Random pinning in a harmonic zigzag chain: the zero-point energy

Atoms of mass 1 on the infinite zigzag chain (short bonds join i to i + 1, and long bonds i to i + 2) have one displacement x each. A site has 2 short bonds and 2 long bonds. A bond costs ½K(x_i − x_j)², with K = 4 (short) and 1 (long), and each site has a tether 4x². Independently, with probability 1/2, each tether is removed.
Bound the quantum ground-state energy per atom, e, with ħ = 1.

Bounds and ranges, including those in percent, are rounded outwards (lower ends down, upper ends up). Gaps and other percentages come from the printed bounds.

Let ξ = 1 or 0 be the factor on a tether's stiffness, so that ξ_k = ⟨ξᵏ⟩ = 1/2 for every k ≥ 1. With D the force-constant matrix in mass-weighted coordinates, e = ½ tr √D per atom. This is 2.089159 to 2.089160 if every ξ = 1, and 1.461371 to 1.461439 if every ξ = 0. It is jointly concave in the ξ's and, as a trace norm, jointly convex in their square roots. By Jensen's inequality, the uniform crystal with ξ = 1/2 gives e ≤ 1.820, and that with ξ = 1/4 = ⟨√ξ⟩² gives e ≥ 1.662. Raising one ξ lowers D^(−1/2), and with it the slope of e in any other, so e is also concave in the probability. Two pure domains thus give e ≥ 1/2 × 2.089159 + 1/2 × 1.461371 ≥ 1.775.

At most μ₀ = 1 mode per atom can have ω > 0. The moments μ_k = tr Dᵏ per atom are sums over closed walks on the atoms. Staying has the weight (10 + 8ξ)/m, and stepping along a bond −K/m. Using one tether j times brings a factor ξ_j:
μ₁ = 10 + 8ξ₁ = 14
μ₂ = 134 + 160ξ₁ + 64ξ₂ = 246
μ₃ = 1924 + 3216ξ₁ + 1920ξ₂ + 512ξ₃ = 4748
μ₄ = 28486 + 61568ξ₁ + 47104ξ₂ + 4352ξ₁² + 20480ξ₃ + 4096ξ₄ = 96198

Now 2e sums ω over the modes, and μ_k sums ω²ᵏ. By Hölder's inequality, e ≤ ½√(μ₀μ₁) ≤ 1.8709 and e ≥ ½√(μ₁³/μ₂) ≥ 1.6699. Polynomials that are nonnegative for ω ≥ 0 and have no odd power beyond ω, summed over the modes, do better:
(ω − 3)²(ω − 4)²(ω² + 14ω + 61) = ω⁶ − 62ω⁴ + 2245ω² − 8232ω + 8784 ≥ 0, so 16464e ≤ 8784μ₀ + 2245μ₁ − 62μ₂ + μ₃, or e ≤ 1.8046.
ω(ω − 3)²(ω − 5)²(79ω³ + 1264ω² + 7201ω + 15360) = 79ω⁸ − 5597ω⁶ + 145549ω⁴ − 2066175ω² + 3456000ω ≥ 0, so 6912000e ≥ 2066175μ₁ − 145549μ₂ + 5597μ₃ − 79μ₄, or e ≥ 1.7500.

Such polynomials with n double roots need the moments up to μ_2n, and the best roots are Gauss nodes. The moments are exact, from an expansion in the fluctuations of ξ with the listed number of terms.
n | μ_2n/μ_(2n−1) | terms | e ≥ | e ≤ | gap/upper bound | seconds from n − 1 to n
2 | 20.3 | 18 | 1.760 | 1.800 | 2.2% | 0.003
3 | 21.3 | 50 | 1.7813 | 1.7926 | 0.63% | 0.003
4 | 21.8 | 126 | 1.7869 | 1.7912 | 0.24% | 0.004
5 | 22.2 | 297 | 1.78912 | 1.79079 | 0.093% | 0.003
6 | 22.4 | 681 | 1.78993 | 1.79066 | 0.041% | 0.005
8 | 22.8 | 3284 | 1.790411 | 1.790593 | 0.010% | 0.02
10 | 23.0 | 14981 | 1.790530 | 1.790581 | 0.0028% | 0.09
12 | 23.1 | 65331 | 1.790560 | 1.790578 | 0.0010% | 0.5
13 | 23.2 | 135036 | 1.790567 | 1.790577 | 0.00056% | 1
In all, 1.790567 ≤ e ≤ 1.790577.

The random mixture lies 0.859% to 0.863% above two pure domains. At other probabilities, with n = 15:
probability | μ₁ | μ₂ | e ≥ | e ≤ | excess over domains
0.1 | 17.2 | 335.6 | 2.030678 | 2.030679 | 0.211% to 0.213%
0.25 | 16 | 302 | 1.941929 | 1.941930 | 0.501% to 0.503%
0.75 | 12 | 190 | 1.632829 | 1.632905 | 0.893% to 0.902%
0.9 | 10.8 | 156.4 | 1.53259 | 1.53306 | 0.54% to 0.59%